Spin conditions in density-matrix bounds: CF²⁺ at 1.3 Å, (9e, 8o)

The bond is stretched from 1.12 to 1.3 Å. H is the Coulomb Hamiltonian of 9 electrons in the 8 natural orbitals of a ²A₁ CASSCF/cc-pVTZ solution, with 2 inner orbitals (2 a₁) kept full. This finite model is defined by its integrals in double precision, and its lower bounds say nothing about the continuum.

Orbitals (C2v labels; main atomic weights):
1 (a₁): F 2sσ
2 (a₁): σ; F 2p 64%, C 2s 26%
3 (b₁), 4 (b₂): π; F 2p 83%, C 2p 15%
5 (a₁): σ on C; C 2s 57%, C 2p 34%
6 (b₁), 7 (b₂): π*; C 2p 72%, F 2p 13%, non-valence 15%
8 (a₁): σ*; C 2p 42%, F 2p 23%, non-valence 14%

The determinant Φ with occupations |22221000⟩ and unpaired spins up lies at −135.9096 hartree. E is H's lowest doublet eigenvalue, in millihartree (mEh) from there, and −E will be called the correlation energy. How much does each way of imposing the spin tighten the lower bound, and can the bounds order the doublet and the quartet of this H?

Energy bounds are rounded outwards (lower ones down, upper ones up). The gaps and percentages that follow come from the printed numbers.

⟨H⟩ is linear in the one- and two-electron density matrices (the moments), so its minimum under conditions that every state obeys is a lower bound, here certified in interval arithmetic. The minimizing moments are called the optimum. With annihilators a, occupations n = a†a and their total N, ⟨B†B⟩ ≥ 0 for any linear combination B of monomials aa (D), a†a† (Q) or a†a (G). For aaa (T1) or a†aa (T2), the three-electron terms cancel in ⟨B†B + BB†⟩ ≥ 0. T2′ is ⟨B†B + CC†⟩ ≥ 0, where C is of type a†aa and B adds single annihilators to it.

Full CI (616 ²A₁ functions) gives a state Ψ with the leading weights |22221000⟩ 0.918, |22111110⟩ 0.014, |21121101⟩ 0.0087, |21211011⟩ 0.0087, |22021200⟩ 0.0085, |22201020⟩ 0.0085 and occupations 1.998, 1.953, 1.945, 1.945, 1.005, 0.057, 0.057, 0.039. Ψ proves E ≤ −180.058 and is numerically exact, so a lower bound's gap to that is its own slack. The lowest quartet (⁴A₁, led by |22211010⟩ 0.461, |22121100⟩ 0.461) is at most 202.678 and the lowest sextet (⁶A₁, led by |22111110⟩ 0.863, |21112110⟩ 0.044) is at most 671.6.

With only ⟨X(N − 9)⟩ = 0, for X = 1 or a†a, every spin is admitted. ⟨X(S_z − 1/2)⟩ = 0 admits every S ≥ 1/2. ⟨S²⟩ = 3/4 can also be put on spin-averaged moments. One can also fix ⟨S²⟩ together with any S_z of the doublet. In the top component, S_z = 1/2, which is Ψ's and has 5 ↑ and 4 ↓ electrons, ⟨S₋S₊⟩ = 3/4 − 1/2×3/2 = 0, so ⟨XS₊⟩ = 0 as well.

Lower bounds on E, with gaps over the correlation energy (– was not run):
imposed | moments | DQG | DQG+T1 | DQG+T1+T2′ | seconds | ⟨S²⟩ at DQG
no spin | 352 | −210.4 (17%) | −194.93 (8.3%) | −182.67 (1.5%) | 0.1/0.2/1.5 | 0.63
S², averaged | 352 | −208.5 (16%) | −193.98 (7.7%) | −182.65 (1.4%) | 0.09/0.2/1.4 | 0.75
S_z = 1/2 alone | 876 | −195.64 (8.7%) | −188.40 (4.6%) | – | 0.4/1.1 | 0.76
S², S_z = 1/2, S₊ | 876 | −194.94 (8.3%) | −188.17 (4.5%) | −181.195 (0.63%) | 0.5/0.9/7.2 | 0.75

The top component closes 48% of the averaged DQG gap.

With S_z = 1/2 alone, the DQG optimum breaks ⟨XS₊⟩ = 0 for X = a†₅↓a₅↑.
term of XS₊ | Ψ | that optimum
a†₁↑a†₅↓a₅↑a₁↓ | 0.000 | 0.000
a†₂↑a†₅↓a₅↑a₂↓ | 0.000 | 0.000
a†₃↑a†₅↓a₅↑a₃↓ | −0.002 | −0.001
a†₄↑a†₅↓a₅↑a₄↓ | −0.002 | −0.001
n₅↓ − n₅↑n₅↓ | 0.005 | 0.014
a†₅↓a†₆↑a₆↓a₅↑ | 0.000 | −0.001
a†₅↓a†₇↑a₇↓a₅↑ | 0.000 | −0.001
a†₅↓a†₈↑a₈↓a₅↑ | −0.001 | −0.003
sum | 0.000 | 0.007

Even in the top component, the DQG optimum violates T1, for example on orbitals 3 [π], 5 [σ on C], 6 [π*] and 8 [σ*]. Take B₁ = a₈↑a₅↓a₃↓ and B₂ = a₆↓a₅↓a₅↑ (braces are anticommutators).
rounded mean of | Ψ | DQG
{B₁†, B₁} = n₃↓n₅↓n₈↑ + (1−n₃↓)(1−n₅↓)(1−n₈↑) = 1 − n₃↓ − n₅↓ − n₈↑ + n₃↓n₅↓ + n₃↓n₈↑ + n₅↓n₈↑ | 0.0210 | 0.0241
{B₂†, B₂} = n₅↑n₅↓n₆↓ + (1−n₅↑)(1−n₅↓)(1−n₆↓) | 0.0049 | 0.0002
{B₁†, B₂} = [n₅↓ + (1−n₅↓)]a†₃↓a†₈↑a₆↓a₅↑ = a†₃↓a†₈↑a₆↓a₅↑ | 0.0073 | 0.0099
In the last column the cross term's size exceeds the Cauchy–Schwarz limit √(0.0241×0.0002) = 0.0022. For B = B₁ − 2B₂, ⟨B†B + BB†⟩ = 0.0241 + 4×0.0002 − 4×0.0099 = −0.0147, against 0.0114 in Ψ. Alone, this 2×2 block gives E ≥ −194.86, closing 0.5% of the gap.

There too, the DQG optimum violates T2, for example on orbitals 3, 4 [π], 5 [σ on C], 7 [π*] and 8 [σ*]. Take B₁ = a†₈↑a₇↓a₃↓ and B₂ = a†₅↑a₄↓a₃↓.
rounded mean of | Ψ | DQG
{B₁†, B₁} = n₃↓n₇↓(1−n₈↑) + (1−n₃↓)(1−n₇↓)n₈↑ = n₈↑ + n₃↓n₇↓ − n₃↓n₈↑ − n₇↓n₈↑ | 0.0216 | 0.0246
{B₂†, B₂} = n₃↓n₄↓(1−n₅↑) + (1−n₃↓)(1−n₄↓)n₅↑ | 0.0079 | −0.0002
{B₁†, B₂} = [n₃↓ + (1−n₃↓)]a†₅↑a†₇↓a₈↑a₄↓ = a†₅↑a†₇↓a₈↑a₄↓ | 0.0073 | 0.0099
The last column's −0.0002 for B₂ is already impossible, and the cross term makes it worse. For B = B₁ − 2B₂, ⟨B†B + BB†⟩ = 0.0246 − 4×0.0002 − 4×0.0099 = −0.0158, against 0.0240 in Ψ. Alone, this 2×2 block gives E ≥ −194.82, closing 0.8% of the gap.

With averaged moments, the DQG optimum violates T1, for example on orbitals 5 [σ on C] and 8 [σ*]. For B = a₈↑a₅↓a₅↑, {B†, B} = n₅↑n₅↓n₈↑ + (1−n₅↑)(1−n₅↓)(1−n₈↑) = 1 − n₅↑ − n₅↓ − n₈↑ + n₅↑n₅↓ + n₅↑n₈↑ + n₅↓n₈↑ has the mean 0.004 in the averaged Ψ, but −0.008 in that optimum.

The quartet is bounded with averaged moments and ⟨S²⟩ = 15/4. With the top component's bounds and the two trial energies, that encloses its height above the doublet.
conditions | quartet ≥ | at least | at most
DQG | 79.2 | 79.2 − (−180.058) = 259.258 | 202.678 − (−194.94) = 397.618
DQG+T1 | 114.5 | 114.5 − (−180.058) = 294.558 | 202.678 − (−188.17) = 390.848
DQG+T1+T2′ | 119.9 | 119.9 − (−180.058) = 299.958 | 202.678 − (−181.195) = 383.873
DQG proves that the doublet is the lower of the two in these orbitals, and the last rung pins the splitting to a width of 83.915, or 22% of the trial energies' difference.